Two equal rooms joined by one door

The hard box 0 < x < 12, 0 < y < 4 has a thin hard wall at x = 6, open for 1 < y < 2. Bound the lowest levels of the continuum −∇².

Bounds, including those on the lowest level's shift, are rounded outwards (lower ones down, upper ones up). Gaps and the shift come from the printed numbers.

Without the wall, the first levels are 5π²/72 = 0.6854 and 13π²/144 = 0.8910. With the door shut, the first is 13π²/144 = 0.8910. At energy E, the mode sin qy with q = mπ/4 has κ = √(q² − E), and with unit value at the wall and zero at both ends, its slope drops there by D = 2κ coth 6κ.

Weinstein's method lowers the levels by relaxing ψ = 0 on the wall to the single condition ∫gψ dy = 0. Take g = 2 on (0, 0.75), 9 on (0.75, 1), 12 on (2, 2.25) and 3 on (2.25, 4), so that G = ∫g sin qy dy = [2 + 7 cos(3q/4) − 9 cos(q) + 12 cos(2q) − 9 cos(9q/4) − 3 cos(4q)]/q. At E = 0.869:

m | κ | D | G | G²/D ≤
1 | 0.502145i | −7.759 | 7.910 | −8.063
2 | 1.2643 | 2.529 | −1.2773 | 0.646
3 | 2.164 | 4.328 | 2.121 | 1.040
4 | 3.000 | 6.000 | 2.765 | 1.275
5 | 3.8147 | 7.629 | 3.051 | 1.221
6 | 4.6193 | 9.239 | −3.400 | 1.252
7 | 5.418 | 10.84 | −2.561 | 0.606
8 | 6.214 | 12.43 | 0.318 | 0.009
9 | 7.007 | 14.01 | 1.606 | 0.185
10 | 7.798 | 15.60 | −1.270 | 0.104

The later terms add at most 1.528, for a total of at most −0.197. A negative total means that the constraint removes the one level below E, so λ₁ ≥ 0.869. From above, let ψ solve −∇²ψ = Eψ in each room. Across the door it is piecewise linear, with 0 at the ends and 1 at 1.5. Its transform is F = [−2 sin(q) + 4 sin(3q/2) − 2 sin(2q)]/q². At E = 0.88:

m | κ | D | F | F²D ≤
1 | 0.512981i | −16.083 | 0.4560 | −3.344
2 | 1.260 | 2.520 | 0.336 | 0.285
3 | 2.1614 | 4.323 | −0.1702 | 0.126
4 | 2.99827 | 5.9965 | −0.40528 | 0.985
5 | 3.8133 | 7.627 | −0.137 | 0.144
6 | 4.618 | 9.236 | 0.2174 | 0.437
7 | 5.417 | 10.83 | 0.2352 | 0.600
9 | 7.006 | 14.01 | −0.1423 | 0.284
10 | 7.798 | 15.60 | −0.0783 | 0.096
11 | 8.588 | 17.18 | 0.028 | 0.014

The modes that the table skips have F = 0. The later terms add at most 0.125, for a total of at most −0.248. This has the sign of ∫|∇ψ|² − Eψ², so λ₁ ≤ 0.88. With several functions of each kind the sums become matrices, whose negative eigenvalues count the levels. The first row below starts afresh, with a constant g on each piece of wall and a single hat function in each door, and later rows subdivide these, most finely near the wall's tips. Levels that the first row already fixes to within 0.05% are left out.

functions g, ψ | λ₁ | λ₃ | λ₅ | λ₁'s gap/shift | time
2, 1 | 0.853 to 0.880 | 1.55 to 1.67 | 2.62 to 2.74 | 162% | 0.1 s
7, 3 | 0.8719 to 0.8766 | 1.633 to 1.653 | 2.718 to 2.727 | 28% | 0.2 s
13, 7 | 0.8737 to 0.8749 | 1.640 to 1.646 | 2.722 to 2.725 | 7.2% | 0.2 s
27, 17 | 0.874237 to 0.874326 | 1.643 to 1.644 | 2.723 to 2.724 | 0.53% | 0.3 s

The shift of λ₁ from the shut room is 0.01667 to 0.01677, and the table divides by the first. This shift is also the splitting from the lowest odd state, since that ignores the door.